Extended Bose–Hubbard model on the edge-centred diamond lattice at filling 1/2

Each site of the infinite edge-centred diamond lattice (a B site divides each bond of a diamond lattice of A sites) holds any number of bosons, n = b†b. An A site (1/3 of all) has 4 neighbours, and a B site has 2 neighbours.
H = −Σ_⟨ij⟩ K_ij + ½ Σ_⟨ij⟩ n_i n_j + Σ u_i, with K_ij = b_i†b_j + h.c. and u = n(n − 1).
Bound e, the lowest energy per site at mean density ⟨n⟩ = 1/2.

Bounds and percentage ranges are rounded outwards (lower ends down, upper ends up). Gaps and other percentages come from the printed numbers.

Anderson's bound writes H as a sum of overlapping cluster Hamiltonians h, each at least its lowest level. A chemical potential handles the density: replacing u by v = u + 1.2n shifts e by 0.6. Each h conserves N = Σ n, so small N can be diagonalized (levels at or near the minimum are rounded down, to certified floors). For the tail of large N, h is bounded by a sum of one-site floors, since ±K_ij ≤ n_i + n_j, and n_i n_j ≥ 0.
A bond, from A to B, has h = −K₁₂ + ½n₁n₂ + ¼v₁ + ½v₂. On |0, 2⟩, |1, 1⟩, |2, 0⟩ it is [2.2, −√2, 0; −√2, 1.4, −√2; 0, −√2, 1.1]. For N = 0…4 the lowest levels are 0, −0.5612, −0.545, 0.028, 1.145. For whole n the floor is 0.25n² − 0.95n ≥ 0.6n − 2.4 on A and 0.5n² − 0.9n ≥ 0.6n − 1 on B, so h ≥ 0.6N − 3.4, which is at least −0.4 from N = 5 on. So e ≥ −0.6 + 4/3 × (−0.5612) ≥ −1.349.

For the star of bonds around an A site, let h be u + 1.33n at the centre, plus the mean of 2u + 2.66n − 4K + 2n n_centre over its 4 neighbours. For N = 0…6 the lowest levels are 0, −1.03, −1.474, −1.4757, −1.106, −0.402, 0.621, and none is below 1.950 from there to N = 10. For whole n the floor is n² − 3.67n ≥ 0.9n − 5.14 on the centre and 0.5n² − 0.835n ≥ 0.9n − 1.47 on each of 4 tips, so h ≥ 0.9N − 11.02, which is at least −1.12 from N = 11 on. The stars add up to H with u replaced by u + 1.33n, so e ≥ −0.665 + 1/3 × (−1.4757) ≥ −1.157.

Trial states bound e from above. The best Gutzwiller product of one-site states that was found has probabilities P(0), P(1), … ≈ 0.462, 0.419, 0.107, 0.011, 0.001, <0.001, … with |⟨b⟩| = 0.81 on A, and 0.631, 0.325, 0.042, 0.002, <0.001, … with |⟨b⟩| = 0.63 on B. From its unrounded amplitudes, on-site energy 0.162, neighbours' interaction 0.185 and hopping −1.363 give e ≤ −1.016. Products of clusters of 2 and 1 sites, holding 1/4 of the bonds, give −1.027. Those of 4 sites, holding 9/16 of the bonds, give −1.043.

In the table, a cluster's bonds first have equal weights within a class, each with its share of its ends. Then each u, n, K_ij and n_i n_j gets its own weight. The chemical potential is optimized for every entry. Sectors up to the listed N (lower for a row's smaller clusters) are certified one by one, on symmetric states, which hold the lowest level by Perron–Frobenius. A double star is a bond and every bond that touches it. Gaps from the reweighted bounds to −1.043 are relative to T = 1.35, the size of the hopping energy in the cluster product.
clusters | sites | N ≤ | states in the largest sector | e ≥ (equal) | e ≥ (reweighted) | gap | seconds
bonds | 2 | 24 | 25 | −1.348 | −1.348 | 23% | 0.1
stars | 5, 3 | 13 | 194 | −1.184 | −1.157 | 8.4% | 0.3
double stars | 6 | 23 | 21436 | −1.151 | −1.138 | 7.0% | 9

Once averaged over the lattice's symmetries, a state has the same ⟨n⟩, ⟨u⟩ and ⟨K⟩ throughout each class, and reweighting exploits that. The optimum of the equally weighted double stars has these uncertified averages:
part | averages | its best share of the class's u or K
α: 1 B site of degree 2 | ⟨n⟩ = 0.42, ⟨u⟩ = 0.07 | 0.76
β: 1 A site of degree 4 | ⟨n⟩ = 0.69, ⟨u⟩ = 0.24 | 0.95
γ: 3 B sites of degree 1 | ⟨n⟩ = 0.40, ⟨u⟩ = 0.05 | 0.24
δ: 1 A site of degree 1 | ⟨n⟩ = 0.71, ⟨u⟩ = 0.15 | 0.05
1 bond α–β | ⟨K⟩ = 1.00 | 0.47
3 bonds β–γ | ⟨K⟩ = 1.03 | 0.24
1 bond α–δ | ⟨K⟩ = 1.07 | 0.29
After reweighting, ⟨u⟩ = 0.07 on B sites, ⟨u⟩ = 0.23 on A sites and ⟨K⟩ = 1.04 on bonds. Leaving the weights of n, of u or of the bonds unoptimized gives −1.140, −1.143 or −1.147. With all weights free, also making equivalent sites agree on every P(n) up to n = 4 adds nothing visible. At the reweighted optimum (−1.138) the 6-site cluster has N = 3. Thus −1.138 ≤ e ≤ −1.043, and the Gutzwiller bound is too high by 2.0% to 9.1% of T.

With the hopping scaled by s, using reweighted stars:
s | e ≥ | Gutzwiller e ≤ | its largest |⟨b⟩|
1/4 | −0.148 | −0.069 | 0.62
1/2 | −0.467 | −0.352 | 0.74
3/4 | −0.810 | −0.678 | 0.78
5/4 | −1.507 | −1.359 | 0.82
3/2 | −1.858 | −1.705 | 0.83
2 | −2.562 | −2.401 | 0.84
As e is concave in s, the true hopping energy at s = 1 is at least (−2.562 + 1.043)/1 = −1.519 and at most (−1.043 + 0.148)/0.75 < −1.193.